Lehmann's bounds on two ¹A₁ levels of LiH₅⁶⁺ (centred trigonal bipyramid, R = 1.5 bohr)

Two electrons move in the continuum around fixed nuclei: H(2) and H(3) are the poles of a trigonal bipyramid and Li, H(4) and H(5) its equator, all at a distance R from H(1) at its centre, where R = 1.5. In atomic units Ĥ = h₁ + h₂ + 1/r₁₂, with h = −∇²/2 − 1/r_H(1) − 1/r_H(2) − 1/r_H(3) − 3/r_Li − 1/r_H(4) − 1/r_H(5). Energies omit the nuclear repulsion, 4·1/1.5 + 3/1.5 + 4·1/2.1213 + 2·3/2.1213 + 1/2.5981 + 2·3/2.5981 + 1/3 ≈ 12.408. The point group is C2v, with H(1) at (0, 0, −0.38), H(2) at (0, 1.50, −0.38), Li at (0, 0, 1.13) and H(4) at (1.30, 0, −1.13) and the others placed by symmetry. In the sector ¹A₁ (totally symmetric), the levels are E₀ ≤ E₁ ≤ …, with each multiplet counted once. Enclose the lowest few together.

Energy bounds are rounded outwards (lower ones and ρ down, upper ones up), and certified gaps are rounded up. The height above E₀ and its percentage come from the printed bounds.

The states of h below −1.48 are counted by the eigenvalues above 1 of its Birman–Schwinger kernel. Expanding that in 1710 Sturmians, with a bound on the rest, shows that eigenvalue number 28 is at most 0.975, so there are only 27: 12×a₁ + 6×b₂ + 6×b₁ + 3×a₂. Gaussian orbitals |i⟩ approximate those, and 4×a₁ + 2×b₁ + b₂ more allow for correlation. Bounds on their residuals prove h ≥ Σ eᵢ|i⟩⟨i| − 1.48(1 − P), where P projects on all 34. These are the main ones used below, with their radius about the centre of charge, their mean inverse distance from each kind of centre (which shows where they sit) and their e:

orbital | √⟨r²⟩ | ⟨1/r_H(1)⟩ | ⟨1/r_H(2)⟩ | ⟨1/r_Li⟩ | ⟨1/r_H(4)⟩ | e
1a₁ | 1.21 | 0.71 | 0.48 | 2.95 | 0.40 | −6.920
2a₁ | 1.15 | 1.41 | 0.67 | 0.78 | 0.65 | −4.741
3a₁ | 1.8 | 0.77 | 0.52 | 0.66 | 0.72 | −3.239
4a₁ | 2.0 | 0.73 | 0.69 | 0.61 | 0.42 | −3.092
5a₁ | 2.0 | 0.56 | 0.58 | 0.62 | 0.50 | −2.781
6a₁ | 2.3 | 0.67 | 0.42 | 0.68 | 0.46 | −2.584

Without repulsion a configuration has its bare energy, the sum of its e. A state with an electron outside P is only known to lie above −6.920 − 1.48 = −8.400, a ceiling on every bound from these orbitals. Bazley's projection restores part of the repulsion: by Cauchy–Schwarz, 1/r₁₂ is at least the operator that is (Q r₁₂ Q)⁻¹ on a set Q of configurations and 0 elsewhere, so that replacement lowers every level.

Alone in Q, a configuration is lifted by 1/⟨r₁₂⟩, which is less than its true ⟨1/r₁₂⟩, while the others stay at their bare energies. The lowest few are:

sector | configuration | bare | ⟨r₁₂⟩ | bare + 1/⟨r₁₂⟩ | ⟨1/r₁₂⟩
¹A₁ | (1a₁)² | −6.920 − 6.920 = −13.840 | 0.7500 | −12.51 | 1.84
¹A₁ | 1a₁ 2a₁ | −6.920 − 4.741 = −11.661 | 1.683 | −11.07 | 0.789
¹A₁ | 1a₁ 3a₁ | −6.920 − 3.239 = −10.159 | 2.216 | −9.71 | 0.672
¹A₁ | 1a₁ 4a₁ | −6.920 − 3.092 = −10.012 | 2.027 | −9.52 | 0.619
¹A₁ | 1a₁ 5a₁ | −6.920 − 2.781 = −9.701 | 2.177 | −9.24 | 0.589
¹A₁ | 1a₁ 6a₁ | −6.920 − 2.584 = −9.504 | 2.067 | −9.02 | 0.664
¹A₁ | (2a₁)² | −4.741 − 4.741 = −9.482 | 1.427 | −8.78 | 0.926

That projection supplies a ρ ≤ Eₙ. Take the lowest n Ritz functions ψ of K correlated Gaussians, with upper bounds λ and residuals r = (Ĥ − λ)ψ. If their matrix of (Ĥ − x)(Ĥ − ρ) has k negative eigenvalues, then at least k levels lie between x and ρ, so Eₙ₋ₖ > x. That is Lehmann's bound. Even with half its kinetic energy, h is certified to stay above −13.9. So with T the electrons' kinetic energy and any s > 0, Ĥ + c ≥ (T + s)/2 for c = 27.8 + s/2. Dividing the product by Ĥ + c gives a weighted bound, in which (ρ + c)μ takes the place of ‖r‖² when x is near λ, for a certified μ ≥ 2⟨r|(T + s)⁻¹|r⟩. For comparison, "one by one" estimates the gap from applying that to single functions from the top down, each taking as its ρ the better of the result for the level above and Bazley's bound on it.

¹A₁ has 16·17/2 (a₁⊗a₁) + 7·8/2 (b₂⊗b₂) + 8·9/2 (b₁⊗b₁) + 3·4/2 (a₂⊗a₂) = 206 configurations. With Q made from the lowest orbitals:

orbitals | size of Q | E₀ ≥ | E₁ ≥ | E₂ ≥
1 | 1 | −12.507 | −11.661 | −10.159
2 | 3 | −12.483 | −11.030 | −10.159
3 | 4 | −12.482 | −11.029 | −10.159
4 | 5 | −12.481 | −11.028 | −10.159
6 | 12 | −12.466 | −10.990 | −9.701
9 | 21 | −12.448 | −10.985 | −9.650
13 | 34 | −12.436 | −10.983 | −9.647
27 | 126 | −12.419 | −10.973 | −9.617
30 | 160 | −12.395 | −10.958 | −9.596
34 | 206 | −12.320 | −10.946 | −9.589

Take n = 2, ρ = −9.589, s = 10 and c = 32.8. In brackets is each Ritz value's gap to its weighted lower bound, with both rounded outwards:

K | λ₀ | λ₁ | seconds
4 | −11.991 (4.524) | −10.646 (4.095) | 0.3
8 | −12.111 (1.186) | −10.819 (1.466) | 0.8
16 | −12.164 (0.215) | −10.868 (0.678) | 2.1
32 | −12.174 (0.049) | −10.889 (0.173) | 5.4
64 | −12.1766 (0.0074) | −10.894 (0.027) | 19
128 | −12.17694 (0.00098) | −10.8949 (0.0034) | 71

At K = 128, the certified gaps compare with the estimates from the matrix's diagonal alone:

level | ‖r‖²/(ρ − λ) | unweighted gap | μ(ρ + c)/(ρ − λ) | weighted gap | one by one
E₀ | 1.51/2.58794 ≈ 0.58 | 0.61 | 0.000108·23.211/2.58794 ≈ 0.00097 | 0.00098 | 0.0018
E₁ | 1.23/1.3059 ≈ 0.94 | 0.92 | 0.000188·23.211/1.3059 ≈ 0.0033 | 0.0034 | 0.0033

level | leading configurations (uncertified) | best enclosure | height above E₀
E₀ | (1a₁)² 93% | [−12.17792, −12.17694] | —
E₁ | 1a₁ 2a₁ 91% | [−10.8983, −10.8949] | [1.27864, 1.28302] (±0.17%)